Casimir bounds for Mn₁₀ as a ring of 5 with a dangling site on each vertex

Sites 1…5 are Mn³⁺ (s = 2); sites 6…10 are Mn²⁺ (s = 5/2). H = Σ J Sᵢ·Sⱼ over 10 bonds (model values, cm⁻¹):
J = 20 on 1–2, 1–5, 2–3, 3–4, 4–5
J = −2 on 1–6, 2–7, 3–8, 4–9, 5–10
Bound E₀, the lowest of its 2.4×10⁷ energies, by splitting H into solvable pieces.

Bounds are rounded outwards (lower ones down, upper ones up). Gaps, the slack and its shares come from the printed numbers.

If H is a sum of pieces, E₀ is at least the sum of their lowest eigenvalues. S(A) sums the spins on the sites A, so S(A)² = Σ s(s+1) + 2Σ Sᵢ·Sⱼ. Two such spins of sizes a and b, coupled to c (written a ⊗ b → c), have S(A)·S(B) = [c(c+1) − a(a+1) − b(b+1)]/2. Images are under the 10 symmetries generated by (2 5)(3 4)(7 10)(8 9) and (1 2 3 4 5)(6 7 8 9 10).

Minimizing each bond, E₀ ≥ −5×20×2×(2 + 1) − 5×2×2×(5/2) = −650. That would need S₁·S(2,5) = −2×6 = −12, below its minimum −10.

A star is a site with some of its neighbours. A linear program shares the couplings among stars:
  10 S₁·S(2,5) ≥ −10×2×(4 + 1) = −100; likewise S₂·S(1,3), S₃·S(2,4), S₄·S(3,5) and S₅·S(1,4)
  −2 S₁·S₆ ≥ −2×2×(5/2) = −10; likewise S₂·S₇, S₃·S₈, S₄·S₉ and S₅·S₁₀
Pairs in several pieces get their full J: 2×10 = 20 on 1–2 (and pairs equivalent by symmetry). So E₀ ≥ −5×100 − 5×10 = −550.

S(A)², S(B)² and S(A)·S(B) commute, so mixed pieces are solvable too, bonded or not:
  (80/9) S₁·S(2,5) + (20/9) S(2,5)² is least at 2 ⊗ 4 → 2: (80/9)×(−10) + (20/9)×20 = −400/9 [5 images]
  −(20/9) S₁·S(3,4) + (10/9) S(3,4)² is least at 2 ⊗ 2 → 4: −(20/9)×4 + (10/9)×6 = −20/9 [5 images]
  −2 S₁·S₆ ≥ −2×2×(5/2) = −10; likewise S₂·S₇, S₃·S₈, S₄·S₉ and S₅·S₁₀
Pairs in several pieces get their full J: 2×80/9 + 20/9 = 20 on 1–2; 40/9 − 2×20/9 = 0 on 1–3 (and pairs equivalent by symmetry). Subtract the squares' s(s+1) terms, (100/3)×6 = 200. So E₀ ≥ −5×400/9 − 5×20/9 − 5×10 − 200 = −1450/3.

Any state's mean energy bounds E₀ from above. A collinear state with 2, 4, 7, 9 down frustrates 1–5 and gives −4×80 − 5×10 + 80 = −290. In a coupled state Sᵢ acts as gᵢS(A) (projection theorem), with g = 1 at first. Joining A to B adds the energy K times the product S(A)·S(B), where K = Σ J gᵢgⱼ over the bonds between them:
  Align S(2,5) to 4: g = 1/2.
  Align S(7,10) to 5: g = 1/2.
  Align S(8,9) to 5: g = 1/2.
  S₃ with S₄, 2 ⊗ 2 → 2: product (6 − 6 − 6)/2 = −3, K = 20, energy −60; g scales by 1/2 and 1/2.
  S(3,4) with S₆, 2 ⊗ 5/2 → 9/2: product (24.75 − 6 − 8.75)/2 = 5, K = 0, energy 0; g scales by (6 + 5)/24.75 = 4/9 and 5/9.
  S₁ with S(2,5), 2 ⊗ 4 → 2: product (6 − 6 − 20)/2 = −10, K = 2×20×(1/2) = 20, energy −200; g scales by (6 − 10)/6 = −2/3 and 5/3.
  S(1,2,5) with S(3,4,6), 2 ⊗ 9/2 → 5/2: product (8.75 − 6 − 24.75)/2 = −11, K = −2×(−2/3)×(5/9) + 2×20×(2/9)×(5/6) = 220/27, energy −2420/27; g scales by (6 − 11)/8.75 = −4/7 and 11/7.
  S(1…6) with S(8,9), 5/2 ⊗ 5 → 15/2: product (63.75 − 8.75 − 30)/2 = 12.5, K = −2×2×(22/63)×(1/2) = −44/63, energy −550/63; g scales by (8.75 + 12.5)/63.75 = 1/3 and 2/3.
  S(1…6,8,9) with S(7,10), 15/2 ⊗ 5 → 5/2: product (8.75 − 63.75 − 30)/2 = −42.5, K = −2×2×(−10/63)×(1/2) = 20/63, energy −850/63.
So E₀ ≤ −60 − 200 − 2420/27 − 550/63 − 850/63 = −10040/27, with S = 5/2.

method | certified E₀ | relative gap to −448.38
10 bonds | ≥ −650.00 | 45%
+ 20 stars | ≥ −550.00 | 23%
15 pieces as above | ≥ −483.34 | 7.8%
SDP, ⟨O†O⟩ ≥ 0 for O linear in the spins (7 moments, <0.1 s) | ≥ −557.87 | 24%
SDP, O quadratic (128 moments, 0.1 s) | ≥ −455.75 | 1.6%
collinear | ≤ −290.00 | 35%
coupled | ≤ −371.85 | 17%
matrix-product state (80 multiplets kept, S = 1/2, 4 s) | ≤ −448.38 | 0

Uncertified ⟨Sᵢ·Sⱼ⟩, averaged over images, in the matrix-product state (coupled state in brackets): −4.09 (−3.41) on 1–2, 3.91 (3.04) on 1–6. The last split's slack, −448.38 + 483.34 = 34.96, divides among its pieces by how far their means in that state (from unrounded correlations) exceed their minima:
piece | mean | minimum | share with images
(80/9) S₁·S(2,5) + (20/9) S(2,5)² | −40.62 | −400/9 | 55%
−2 S₁·S₆ | −7.83 | −10 | 31%
−(20/9) S₁·S(3,4) + (10/9) S(3,4)² | −1.23 | −20/9 | 14%